Rydberg blockade on a 26-site patch of the kagome lattice, at detuning Δ = 4

26 atoms sit on a triangular grid of spacing 1 (dots are empty):
 .   .   .   1   .   .   .   .
   .   .   2   .   3   .   .   .
 .   4   5   6   7   8   9   .
   .  10   .  11   .  12   .  13
14  15  16  17  18  19  20  21
  22   .  23   .  24   .  25   .
 .   .   .   .   .   .  26   .
A radius of 1.9 blockades 71 pairs. No such pair may be doubly excited. In units of half the Rabi frequency, H = −Σ σˣᵢ − Δk on the allowed configurations, where k counts excited atoms and Δ = 4. Bound the lowest energy E₀.

Bounds, including those on Hψ/ψ, ⟨k⟩ and the cliques' levels, are rounded outwards (lower ones down, upper ones up) unless marked ≈. Widths come from the printed bounds.

Keeping the blockade only inside the cliques {1,2,6}, {3,7,8}, {4,5,10}, {9,13,20}, {11,16,17}, {12,21}, {14,15,22}, {18,19,24}, {23}, {25,26} enlarges the space, which can only lower the energy. Each clique is then a superatom whose drive grows as √size, with lowest level −(4 + √(16 + 4×3))/2 > −4.646, −(4 + √(16 + 4×2))/2 > −4.45 and −(4 + √(16 + 4×1))/2 > −4.237, so E₀ ≥ −7×4.646 − 2×4.45 − 4.237 = −45.659.

Off-diagonal elements are ≤ 0, so E₀ ≥ min Hψ/ψ for any ψ > 0 (Barta). The N(k) configurations with k excitations leave at most F(k) atoms free to be excited. Take ψ = 1.75ᵏ. Then Hψ/ψ (last column) is lowest for an excited set that leaves the most free:
k | N | such a set | its free atoms | F | −k/1.75 − 4k − 1.75F ≥
0 | 1 | {} | {1…26} | 26 | −45.5
1 | 26 | {1} | {4,5,7…26} | 22 | −43.08
2 | 254 | {4,14} | {1,3,6,7,8,9,11,12,13,16…21,23,24,25,26} | 19 | −42.4
3 | 1203 | {1,4,14} | {7,8,9,11,12,13,16…21,23,24,25,26} | 16 | −41.72
4 | 3009 | {1,9,21,26} | {4,5,7,10,11,14…19,22,23} | 13 | −41.04
5 | 4113 | {13,22,23,24,25} | {1…8,10,11,12} | 11 | −42.11
6 | 3089 | {1,7,9,19,21,26} | {4,5,10,14,15,16,17,22,23} | 9 | −43.18
7 | 1261 | {1,4,7,9,19,21,26} | {14,16,17,22,23} | 5 | −40.75
8 | 266 | {1,4,7,9,14,19,21,26} | {16,17,23} | 3 | −41.83
9 | 28 | {2,3,10,11,12,13,22,23,24} | {25} | 1 | −42.9
10 | 1 | {2,3,10,11,12,13,22,23,24,25} | {} | 0 | −45.72
So this ψ gives E₀ ≥ −45.72. From above, ψ = 10.3ᵏ weights the rows by N×106.09ᵏ, mostly k = 8 (1.8%), k = 9 (20.5%) and k = 10 (77.6%). The unrounded weights give ⟨k⟩ ≥ 9.755, so E₀ ≤ −(4 + 2/10.3)⟨k⟩ ≤ −40.91.

Now let ψ be any function of k. Barta gives E₀ ≥ −43 if every ratio r(k) = ψ(k+1)/ψ(k) has F(k)r(k) ≤ 43 − 4k − k/r(k−1). Rounding each down:
  r(0) = 43/26 → 1.6538
  r(1) = (43 − 4 − 1/1.6538)/22 → 1.7452
  r(2) = (43 − 8 − 2/1.7452)/19 → 1.7817
  r(3) = (43 − 12 − 3/1.7817)/16 → 1.8322
  r(4) = (43 − 16 − 4/1.8322)/13 → 1.9089
  r(5) = (43 − 20 − 5/1.9089)/11 → 1.8527
  r(6) = (43 − 24 − 6/1.8527)/9 → 1.7512
  r(7) = (43 − 28 − 7/1.7512)/5 → 2.2005
  r(8) = (43 − 32 − 8/2.2005)/3 → 2.4548
  r(9) = (43 − 36 − 9/2.4548)/1 → 3.3337
and finally 43 − 40 − 10/3.3337 ≈ 0.00033 ≥ 0. This is a tridiagonal eigenproblem with squared off-diagonals (k+1)F(k) = 26, 44, 57, 64, 65, 66, 63, 40, 27, 10. Rayleigh's upper bound replaces F(k) by its mean (k+1)N(k+1)/N(k), giving 26, 2²×254/26 ≈ 39.1, 3²×1203/254 ≈ 42.6, 4²×3009/1203 ≈ 40.0, 5²×4113/3009 ≈ 34.2, 6²×3089/4113 ≈ 27.0, 7²×1261/3089 ≈ 20.0, 8²×266/1261 ≈ 13.5, 9²×28/266 ≈ 8.53, 10²×1/28 ≈ 3.57.

Barta's and Rayleigh's bounds, each optimized separately, with parameters counted after symmetry and widths relative to the 2.3633 that driving provably gains below −40:
  ψ(k), from the two tridiagonal eigenvalues (10 parameters): [−42.9999, −40.9314], 88%
  a factor per excited atom (26 parameters, 0.2 s): [−43.5487, −42.3632], 50%
  × a function of k (35 parameters, 0.4 s): [−42.5316, −42.3632], 7.1%
  × a factor per free atom (61 parameters, 4 s): [−42.3656, −42.3633], 0.097%
  eigenvector (all 13,251 configurations): [−42.3634, −42.3633]

With 61 parameters, the ψ found by minimizing ⟨H⟩ has min Hψ/ψ ≈ −53.73, while Barta's best ψ has ⟨H⟩ ≈ −42.36269.

Eigenvectors also give E₀ ≥ −40.0036 at Δ = 3.75 and −44.7375 at 4.25. By concavity in Δ, the ground state's ⟨k⟩ lies between 4(42.3633 − 40.0036) = 9.4388 and 4(44.7375 − 42.3633) = 9.4968. So a measurement finds the one maximum independent set with probability ≥ ⟨k⟩ − 9 ≥ 0.4388 (numerically 0.58).